Inner projections for two electrons on a sphere

Two electrons on the surface of a sphere in ℝ³ have H = −½(∇₁² + ∇₂²) + V, with V = 8/r along the chord r, for unit radius. For a radius of 8 bohr the energy is E/64 hartree. E is the lowest level of symmetry ³Pᵉ, whose states are functions of r times x₁y₂ − x₂y₁.

Bounds are rounded outwards (lower ones down, upper ones up). Gaps come from the printed numbers.

Write the state as f(r) times the free state with orbital momenta 1 and 1. On f, H = 2 + K + V, and means ⟨…⟩ have the weight r³(4 − r²) on [0, 2]. Here Krᵏ = ¼k(k + 6) rᵏ − k(k + 2) rᵏ⁻², so Kr = −3/r + (7/4)r and Kr² = −8 + 4r². Its levels are 0, 4, 10, 18, … ⟨Krᵏ⟩ = 0 and ⟨r⟩ = 48/35 give ⟨r⁻¹⟩ = 4/5, ⟨r²⟩ = 2, ⟨r³⟩ = 64/21, ⟨r⁴⟩ = 24/5 and ⟨r⁵⟩ = 256/33.

Schwarz's inequality gives V ≥ |g⟩⟨g|/⟨g²/V⟩ for any g. Choosing g = (K − ε)f makes this weaker repulsion solvable: it lifts as many of K's levels above ε as the quadratic form G = ⟨fg⟩ + ⟨g²/V⟩ has negative directions. Try f = 1 + (8/3)r, with Kf = −8/r + (14/3)r and 1/V = r/8:
⟨f²⟩ = ⟨1 + (16/3)r + (64/9)r²⟩ = 1 + 256/35 + 128/9 = 7099/315
⟨f Kf⟩ = ⟨−8/r − 64/3 + (14/3)r + (112/9)r²⟩ = −32/5 − 64/3 + 32/5 + 224/9 = 32/9
⟨rf²⟩ = ⟨r + (16/3)r² + (64/9)r³⟩ = 48/35 + 32/3 + 4096/189 = 31856/945
⟨rf Kf⟩ = ⟨−8 − (64/3)r + (14/3)r² + (112/9)r³⟩ = −8 − 1024/35 + 28/3 + 1024/27 = 9452/945
⟨r(Kf)²⟩ = ⟨64/r − (224/3)r + (196/9)r³⟩ = 256/5 − 512/5 + 1792/27 = 2048/135.
So G ≈ 5.4519 − 25.037ε + 4.2138ε², negative from 0.226 to 5.715. K's next level is 4, so this proves only E − 2 ≥ 4. This f has the exact cusp, so (K + V)f = 64/3 + (14/3)r, with mean 5.79687 and variance 0.640. Temple's bound would need a mean below the free level 4.

At ε = 5.692, two levels must be lifted:
f = 1 + 0.41r − 0.7r²
g = −1.23/r − 0.092 − 1.61622r + 1.1844r²
⟨fg⟩ ≈ −0.5472
⟨g²/V⟩ ≈ 0.1838;
f = 1 + 1.4r + 2.4r²
g = −4.2/r − 24.892 − 5.5188r − 4.0608r²
⟨fg⟩ ≈ ⟨−4.2/r − 30.772 − 50.4476r − 71.5279r² − 18.9302r³ − 9.74592r⁴⟩ ≈ −350.846
⟨g²/V⟩ ≈ ⟨2.205/r + 26.1366 + 83.2462r + 38.6073r² + 29.0775r³ + 5.60269r⁴ + 2.06126r⁵⟩ ≈ 350.782.
G ≈ [[−0.3634, 0.00125], [0.00125, −0.064]] is negative definite, so E − 2 ≥ 5.692. Bazley's projection on 1, 2, 4, 8 and 16 of K's eigenfunctions gives 4.000, 5.69209, 5.69261, 5.692972 and 5.693041.

Building f from the first n of 1, r, r², …, with Rayleigh–Ritz in the same, encloses E − 2. Gaps are relative to V's shift of this level, about 5.69.
n | lower | upper | gap | time
2 | 5.669 | 5.718 | 0.86% | 10 ms
3 | 5.69295 | 5.69313 | 0.0032% | 10 ms
4 | 5.69305288 | 5.69305302 | 2.5×10⁻⁶% | 10 ms
6 | 5.69305297345 | 5.69305297347 | 3.5×10⁻¹⁰% | 20 ms
So 7.69305297345 ≤ E ≤ 7.69305297347.